Weighted clusters for the spin-1/2 Heisenberg model on the stacked prismatic pentagonal lattice, J = (0.8, 1, 1, 1, 0.6)

Spins 1/2 sit on the infinite stacked prismatic pentagonal lattice (identical layers directly above each other). Its 3D cell has three sites (A, B1, B2), and B2(−1,0,0) is B2 shifted by (−1,0,0) cells. Each cell's eight bonds form five symmetry classes:
class 1, J₁ = 0.8: B1–B2, B1–B2(−1,0,0) (in a layer, making chains)
class 2, J₂ = 1: A–B1, A–B2(0,−1,0) (in a layer, making three-site paths)
class 3, J₃ = 1: A–A(1,0,0) (in a layer, making chains)
class 4, J₄ = 1: B1–B1(0,0,1), B2–B2(0,0,1) (between layers, making chains)
class 5, J₅ = 0.6: A–A(0,0,1) (between layers, making chains)
H = Σ J Sᵢ·Sⱼ counts each bond once, with ħ = 1. Bound the ground-state energy per site, e.

Bounds are rounded outwards (lower ones down, upper ones up). Unless stated otherwise, gaps and percentages come from the printed numbers.

Let c₁, c₂, c₃, c₄, c₅ be the means of ⟨S·S⟩ over each class. Then e = (8/15)c₁ + (2/3)c₂ + (1/3)c₃ + (2/3)c₄ + 0.2 c₅. Adding angular momenta shows 2c₂ + 2c₃ ≥ −3/2 on a four-arm star (A, B1, A(1,0,0), A(−1,0,0), B2(0,−1,0)), c₁ + c₂ + 2c₄ ≥ −3/2 on a four-arm star (B1, A, B2, B1(0,0,1), B1(0,0,−1)), 2c₁ + c₂ + 2c₄ ≥ −7/4 on a five-arm star (B1, A, B2, B1(0,0,1), B1(0,0,−1), B2(−1,0,0)) and 2c₂ + 2c₃ + 2c₅ ≥ −2 on a six-arm star (A, B1, A(1,0,0), A(−1,0,0), A(0,0,1), A(0,0,−1), B2(0,−1,0)). Multiplying by 1/15, 2/15, 0.2 and 0.1 and summing gives e ≥ −0.8500.

Any state bounds e from above. These repeat a unit along the given cell vectors, perhaps with commuting or disjoint gates on top, so that interval arithmetic can evaluate them on the infinite lattice.
optimized unit | repeated by | e ≤
twelve unentangled spins | (2,0,0) (1,−1,1) (0,0,2) | −0.5083
twelve spins with 32 commuting gates exp(−iθSᶻSᶻ), one a bond, in local axes | (2,0,0) (1,−1,1) (0,0,2) | −0.6346
one 12-site cluster | (2,0,0) (1,−1,1) (0,0,2) | −0.5931
one 12-site cluster joined by three 4-site gates | (2,0,0) (1,−1,1) (0,0,2) | −0.6361

For Anderson's cluster bound, spread one cell's total couplings, 1.6 for c₁, 2 for c₂, 1 for c₃, 2 for c₄ and 0.6 for c₅, over the matching terms in a cluster, to make an operator W. Averaged over its symmetry copies, ⟨W⟩ = 3e in the ground state, so e ≥ λ/3 for its lowest eigenvalue λ. The weights can be tuned, and other terms added with weights that cancel over equivalent places, since neither changes that average. These are four of 20 clusters tried with tuned weights, each the best trade-off of bound and simplicity in its size range, except II, picked as a weaker contrast:
I, B1 with its five neighbours and six further sites: B1, A, B2, B2(−1,0,0), B1(0,0,1), B1(0,0,−1), A(0,0,1), A(0,0,−1), B1(1,0,0), B1(−1,0,0), A(1,0,0), A(−1,0,0)
II, a class-2 bond with eight of its nine neighbours and two further sites: A, B1, A(0,0,1), A(0,0,−1), B1(0,0,1), B1(0,0,−1), B2, B2(−1,0,0), A(1,0,0), A(−1,0,0), B1(0,0,2), B1(0,0,−2)
III, B1 with its five neighbours and eight further sites: B1, A, B2, B2(−1,0,0), B1(0,0,1), B1(0,0,−1), A(0,0,1), A(0,0,−1), B1(1,0,0), B1(−1,0,0), A(1,0,0), A(−1,0,0), A(0,1,0), A(−1,1,0)
IV, B1 with its five neighbours and nine further sites: B1, A, B2(0,−1,0), B2, B2(−1,0,0), B1(0,0,1), B1(0,0,−1), A(0,0,1), A(0,0,−1), B1(1,0,0), B1(−1,0,0), A(1,0,0), A(−1,0,0), A(0,1,0), A(−1,1,0)

The table has certified lower bounds on e, with the number of free weights in brackets. The gap is from a row's best bound to the best trial state's energy, relative to that energy's magnitude, 0.6361.
cluster | sites | bonds by class | equal weights | tuned weights | added pair terms | added four-site terms | gap | seconds
I | 12 | 4+5+2+2+2 | −0.8970 | −0.8002 (3) | −0.7656 (8) | −0.7650 (14) | 20% | 1
II | 12 | 2+3+2+4+2 | −0.9266 | −0.8421 (2) | −0.7662 (7) | −0.7643 (25) | 20% | 2
III | 14 | 4+7+3+2+2 | −0.9001 | −0.7953 (5) | −0.7630 (16) | not run | 20% | 3
IV | 15 | 4+8+3+2+2 | −0.8956 | −0.7809 (6) | −0.7402 (19) | not run | 16% | 13
On IV, tuned weights close 44% of the gap from −0.8956 and added pair terms 16%.

Number the sites of IV from 1 to 15. Each row's terms share its weight evenly.
for | terms | equal weight | mean in a ground state of that W | tuned weight
c₁ | 1–4, 1–5 | 0.8 | −0.084 | 1.289
c₁ | 4–10, 5–11 | 0.8 | −0.659 | 0.311
c₂ | 1–2 | 0.25 | −0.131 | 1.187
c₂ | 2–3 | 0.25 | −0.310 | 0.321
c₂ | 4–14, 5–15 | 0.5 | −0.159 | 0.149
c₂ | 6–8, 7–9 | 0.5 | −0.384 | 0.072
c₂ | 10–12, 11–13 | 0.5 | −0.201 | 0.271
c₃ | 2–12, 2–13 | 2/3 | −0.332 | 0.955
c₃ | 14–15 | 1/3 | −0.686 | 0.045
c₄ | 1–6, 1–7 | 2 | −0.480 | 2
c₅ | 2–8, 2–9 | 0.6 | −0.334 | 0.6
Equal weights let c₁ be −0.659 on 4–10 but −0.084 on the equivalent 1–4. Tuning gives these two terms the weights 0.16 and 0.64, and both means become −0.245 in a mixture of the tuned W's lowest states. For total Sᶻ = 1/2, 3/2, 5/2, 7/2, 9/2, W's lowest levels are −2.3426, −2.3426, −2.3120, −2.1784, −1.9965, and no other sector goes below the least of them. With these rounded weights, interval Cholesky factorization proves W ≥ −2.3427, so e ≥ −0.7809.

That optimum still tells apart operators that the lattice makes equivalent. Added terms equalize the sets (a), (b) and (c) in turn, each the best of up to four tried, using seven of the 13 further free weights.
set | added terms | mean just before its turn | weight
(a) | S·S on 1–14, 1–15 | 0.064 | −0.25
(a) | S·S on 2–4, 2–5 | 0.151 | 0.55
(a) | S·S on 4–12, 5–13 | −0.084 | −0.28
(a) | S·S on 10–14, 11–15 | 0.135 | −0.02
(b) | S·S on 1–12, 1–13 | 0.111 | 0
(b) | S·S on 2–10, 2–11 | 0.129 | −0.12
(b) | S·S on 3–12, 3–13 | 0.222 | 0.28
(b) | S·S on 4–15, 5–14 | −0.044 | −0.16
(c) | S·S on 1–10, 1–11 | 0.013 | −0.18
(c) | S·S on 4–5 | 0.089 | 0.18
The eleven earlier weights are now 1.6, 0, 1.42, 0.5, 0, 0.06, 0.02, 0.99, 0.01, 2, 0.6. With this rounding, W ≥ −2.2311, so e ≥ −0.7437, a gain of 0.0372. With unrounded weights, the three steps bring 55%, 39% and 6% of the gain. The table's −0.7402 comes from a separate certificate, with all 19 free weights tuned to seven decimals.

The best lower bound is the table's entry for IV with added pair terms, whose certificate isn't printed. So −0.7402 ≤ e ≤ −0.6361, which is 0.1278 to 0.2319 below the unentangled state's −0.5083. Diagonalizing 15 sites with periods (2,0,−1) (1,0,2) (0,1,1) gives an uncertified −0.6249, which the upper bound rules out for the infinite lattice.
uncertified mean | optimum of cluster IV | best trial state | difference × coefficient in e
c₁ | −0.2301 | −0.1819 | 0.0257
c₂ | −0.2934 | −0.2533 | 0.0267
c₃ | −0.3013 | −0.2678 | 0.0112
c₄ | −0.3931 | −0.3492 | 0.0293
c₅ | −0.2966 | −0.2409 | 0.0111
The last column adds up to 0.1040, which differs from cluster IV's gap of 0.1041 owing to rounding.

Retuning cluster I, without added terms, at other values of J₅ gives these bounds, beside some of its uncertified means:
J₅ | e ≥ | c₅
0 | −0.7495 | −0.19
0.2 | −0.7637 | −0.23
0.4 | −0.7807 | −0.28
0.8 | −0.8218 | −0.34
1 | −0.8450 | −0.36
1.4 | −0.8950 | −0.39